Can H₅⁴⁺ as a centred trigonal pyramid hold together at any size?

Nucleus 1 (charge 1) is at (0,0,0); nuclei 2–4 (charge 1) are at height z = 0, a from the z axis, at azimuths 0°, 120° and 240°; nucleus 5 (charge 1) is at (0,0,0.8a). They are held fixed. An electron in ℝ³, at distances r₁, …, r₅ from them, has H = −½Δ − 1/r₁ − … − 1/r₅ in atomic units. Does its ground energy E(a), plus the nuclear repulsion, ever fall below hydrogen's −0.5? If the charges are multiplied by t, below which t* does some size fall under the scaled atom's −0.5t²?

Bounds are rounded outwards (lower ones down, upper ones up), with coefficients of −1/a² rounded up and sizes after "up to" rounded down. The gap comes from the printed bounds.

The point group C₃v makes the sites within {2–4} equivalent. The repulsion is u/a with u = 1/0.8 + 3/1 + 3/1.28 + 3/1.73, which with exact distances is between 8.32 and 8.33. So H₅⁴⁺ can be bound only where B = a(−0.5 − E) exceeds u.

Large a. For any vector field F, ‖∇ψ + Fψ‖² ≥ 0 shows that E is above the least value of W = potential + ½div F − ½F². Take F radial, of size Z(1 − r²/(0.4a)²), within 0.4a of each nucleus Z, and zero elsewhere. There the other charges Z′, at distances xa, attract by at most Φ/a + Gr/a², with Φ = Σ Z′/x and G = Σ Z′/(x(x − 0.4)). So W ≥ −Z²/2 − Φ/a − Gr/a² + (Z²r²/2 − 2Zr)/(0.4a)². Minimizing over r leaves −Z²/2 − Φ/a − (2 + 0.16G/Z)²/(0.32a²). Outside, W is harmonic, and it jumps up on leaving a sphere, so it is no lower. With exact distances and Φ and G rounded up, E is above the least of these:
site 1: Φ = 1/0.8 + 3/1 ≈ 4.25 and G = 1/(0.8×0.4) + 3/(1×0.6) ≈ 8.13, giving −0.5 − 4.25/a − 34.1/a²;
site 2: Φ = 1/1 + 1/1.28 + 2/1.73 ≈ 2.94 and G = 1/(1×0.6) + 1/(1.28×0.881) + 2/(1.73×1.33) ≈ 3.43, giving −0.5 − 2.94/a − 20.4/a²;
site 5: Φ = 1/0.8 + 3/1.28 ≈ 3.6 and G = 1/(0.8×0.4) + 3/(1.28×0.881) ≈ 5.79, giving −0.5 − 3.6/a − 26.8/a².

Small a. E rises with a (Lieb–Simon) from the united atom's −12.5, so B ≤ u up to a = 8.32/12 ≥ 0.69. Birman–Schwinger floors carry that on. They keep 6 shells of Sturmians a site, and overstate the attraction by giving all later shells the next one's strength, 1/7:
E(0.69) ≥ −5.38 covers a ≤ 8.32/4.88, so up to 1.7.
E(1.7) ≥ −2.98 covers a ≤ 8.32/2.48, so up to 3.3.
E(3.3) ≥ −1.86 covers a ≤ 8.32/1.36, so up to 6.1.
E(6.1) ≥ −1.32 covers a ≤ 8.32/0.82, so up to 10.
From 10 on, the large-a formula gives B ≤ 7.7 ≤ 8.32. So no size of this H₅⁴⁺ is bound. With 1, 2, 3 and 4 shells the steps only get to 2, 3.7, 5.5 and 7.3. It takes 4 steps with 6 shells (0.2 s) and 4 steps with 8 shells (0.4 s).

Charges times t, at size a/t, have t² times the energy and t³ times the repulsion, so t* = sup B/u. (Below it the cluster beats one atom and bare nuclei, though it may still break up in other ways.) The floors below use 14 shells, or where starred Neumann bracketing with a sphere around each nucleus. Between rows E rises, and a²E lies above its chord, being a minimum of functions linear in a. That gives a ceiling on B throughout the stretch from the row before. The last column, from Gaussians, is uncertified.
a | E ≥ | B ≤ | B ≤, throughout | B ≈
0.6 | −5.820 | 3.20 | 3.50 | 3.19
1.2 | −3.778 | 3.94 | 3.94 | 3.93
1.8 | −2.847 | 4.23 | 4.23 | 4.22
2.4 | −2.312 | 4.35 | 4.35 | 4.34
3 | −1.964 | 4.40 | 4.40 | 4.39
3.6 | −1.722 | 4.40 | 4.41 | 4.39
4.8 | −1.410 | 4.37 | 4.43 | 4.35
6 | −1.225 | 4.35 | 4.40 | 4.30
7.2 | −1.106 | 4.37 | 4.39 | 4.27
9.6 | −0.9662 | 4.48 | 4.52 | 4.26
12 | −0.8913 | 4.70 | 4.70 | 4.25
14.4 | −0.8487 | 5.03 | 5.03 | 4.25
18 | −0.8170 | 5.71 | 5.71 | 4.25
24 | −0.7354* | 5.65 | 5.90 | 4.25
Beyond 24, the large-a formula gives B ≤ 5.68. At a = 3 a Sturmian trial function has E ≤ −1.959, so B reaches 4.37. The ceiling 5.9 comes from 18 ≤ a ≤ 24, where B is really about 4.25, so most of the slack there is in the floors. So 4.37/8.33 ≤ t* ≤ 5.9/8.32, or t* is in [0.524, 0.710], a gap of 35% of the lower end.